CN¹²⁺ at a bond length of 2, 4fπ state: a lower bound for an excited state, by cutting at its nodes

An electron moves around two fixed nuclei on the z axis: A, of charge 7, at z = −1, and B, of charge 6, at z = 1. Its distances are a from A and b from B. In atomic units, without the constant Coulomb energy between A and B,
  H = −∇²/2 + V, with V = −7/a − 6/b.
Use the prolate spheroidal coordinates λ = (a + b)/2 and μ = (a − b)/2, and let p = λ² − μ², so that λ ≥ 1, −1 ≤ μ ≤ 1 and V = μ/p − 13λ/p. The eigenfunctions with angular momentum 1 about the axis can be taken to be (x + iy) times a function of λ times a function of μ. E is the energy of the one with no nodes in λ and two nodes in μ, named here by its united-atom limit. Numerically, E ≈ −5.87793 (computed). The task is to prove E ≥ −5.89 without a basis set.

With the factor x + iy taken out, 2p(H + 5.89) acts as the sum of
  L = −(λ² − 1)∂²/∂λ² − 4λ∂/∂λ + 11.78λ² − 26λ and
  M = −(1 − μ²)∂²/∂μ² + 4μ∂/∂μ + 2μ − 11.78μ².
Let F be L's eigenvalue with no nodes, and G be M's with two nodes. If −5.89 is replaced by a higher energy, F + G falls, because p > 0, and it vanishes at E. So the claim is that F + G ≥ 0. Numerically F ≈ −4.8543 and G ≈ 4.8950, so the two lower bounds can afford to lose 0.0407 between them.

To bound an eigenvalue with n nodes, cut the range at any n points. Vanishing there is n conditions, so by the min–max principle the eigenvalue is at least the lowest of the pieces' own lowest eigenvalues, for functions that vanish at the cuts. Nothing is lost if the cuts are at the true nodes. By Barta's inequality, a piece's lowest eigenvalue is at least the infimum of w = Lφ/φ, or Mφ/φ, for any smooth φ that is positive inside it. Take φ to be exp(−S) times a factor that vanishes at the cuts, with separate coefficients in S on each piece. Each round works on one variable, and first tries moving its cuts, if any are free to move. If there are none, or that wins back too little of the loss, it adds a term instead. The terms to try are drawn at random from a short list, with some constants sized from the computed mean of λ. They are judged by the total over the pieces, since moving the cuts can share out a gain. Optimized values are only computed. The losses come from the printed numbers, as does the final percentage, which is rounded up.

λ needs no cut.
On λ ≥ 1, with φ = exp(−αλ),
  w = −α²(λ² − 1) + (4α − 26)λ + 11.78λ².
The best choice is α ≈ 2.53, for which inf w ≈ −5.32.

First cut μ at the nodes of the united atom's spherical harmonic, μ = −0.45 and 0.45. With only μ in S, some piece has no bound (computed), so include μ² too.
On −1 ≤ μ ≤ −0.45, with φ = (−0.45 − μ) exp(−αμ − βμ²),
  w = 2β(1 − μ²) + (2 − 4α)μ − (8β + 11.78)μ² − 2α(1 − μ²)/(−0.45 − μ) − 4μ/(−0.45 − μ) − 4βμ(1 − μ²)/(−0.45 − μ) − (1 − μ²)(α + 2βμ)².
The best choice is α ≈ 0.590 and β ≈ −0.598, for which inf w ≈ 0.5.
On −0.45 ≤ μ ≤ 0.45, with φ = (0.45 + μ)(0.45 − μ) exp(−αμ − βμ²),
  w = 2β(1 − μ²) + (2 − 4α)μ − (8β + 11.78)μ² − (10μ² − 2)/((0.45 + μ)(0.45 − μ)) − 4αμ(1 − μ²)/((0.45 + μ)(0.45 − μ)) − 8βμ²(1 − μ²)/((0.45 + μ)(0.45 − μ)) − (1 − μ²)(α + 2βμ)².
The best choice is α ≈ 0.076 and β ≈ −0.204, for which inf w ≈ 9.4.
On 0.45 ≤ μ ≤ 1, with φ = (μ − 0.45) exp(−αμ − βμ²),
  w = 2β(1 − μ²) + (2 − 4α)μ − (8β + 11.78)μ² + 2α(1 − μ²)/(μ − 0.45) + 4μ/(μ − 0.45) + 4βμ(1 − μ²)/(μ − 0.45) − (1 − μ²)(α + 2βμ)².
The best choice is α ≈ −0.741 and β ≈ −0.419, for which inf w ≈ 3.8.

Round 1. The bounds lose 0.47 on F and 4.4 on G, so work on G. The lowest piece is −1 ≤ μ ≤ −0.45. A piece's level rises as it shrinks, so adjust the cuts numerically, towards equal bounds. Rounded, the new cuts are at μ = −0.6095 and 0.5005, and inf w on the pieces is 4.8728, 4.8704 and 4.8715.

Round 2. The bounds lose 0.47 on F and 0.025 on G, so work on F. The best S is about 2.52λ, for which w is −4.14, −5.17, −4.30, 11.01 and 106.30 at λ = 1, 1.3, 1.9, 3.2 and 6. Try another term in S:
  term | inf w
  1/(2 + λ) | −4.8646
  1/(1 + λ) | −4.8858
  1/λ | −4.9864
  λ² | not tried, as it would send w to −∞ for large λ
  ln(1 + λ) | −4.9209
Keep 1/(2 + λ), so that S = αλ + β/(2 + λ).

Round 3. The bounds lose 0.010 on F and 0.025 on G, so work on G. An attempt to move the cuts gains little. The piece whose bound is furthest below its own computed level is −0.6095 ≤ μ ≤ 0.5005, where the best S is about 0.2615μ − 0.702μ², for which w is 14.964, 4.887, 4.882, 4.893 and 4.881 at μ = −0.6, −0.3, −0.1, 0.2 and 0.4. Try another term in S:
  term | inf w on each piece
  ln(1 + μ²) | 4.8761, 4.8738, 4.8735
  μ³ | 4.8758, 4.8944, 4.8731
  μ⁶ | 4.8754, 4.8717, 4.8726
  ln(2 + μ) | 4.8755, 4.9018, 4.8733
Keep ln(2 + μ), which has the highest total, so that S = αμ + βμ² + γ ln(2 + μ).

The bounds are now about −4.8646 and 4.8733, whose sum is safely positive. So it is enough to prove F ≥ −4.87 and G ≥ 4.87. On each piece, try subsets of the terms, and keep the fewest that leave room for rounding. Round their coefficients one at a time, optimizing the rest again. With these rounded coefficients, each piece's inequality is one for a polynomial on an interval, and is proved by Bernstein subdivision:
  λ ≥ 1: φ = exp(−S) with S = 3.274λ + 8.3/(2 + λ) gives w ≥ −4.87
  −1 ≤ μ ≤ −0.6095: φ = (−0.6095 − μ) exp(−S) with S = 1.642μ − 0.23μ² gives w ≥ 4.87
  −0.6095 ≤ μ ≤ 0.5005: φ = (0.5005 − μ)(0.6095 + μ) exp(−S) with S = 0.75μ − 0.83μ² − ln(2 + μ) gives w ≥ 4.87
  0.5005 ≤ μ ≤ 1: φ = (μ − 0.5005) exp(−S) with S = −0.479μ² − 2.12 ln(2 + μ) gives w ≥ 4.87
Hence F + G ≥ 0, and E ≥ −5.89, which is within 0.21% of the computed E.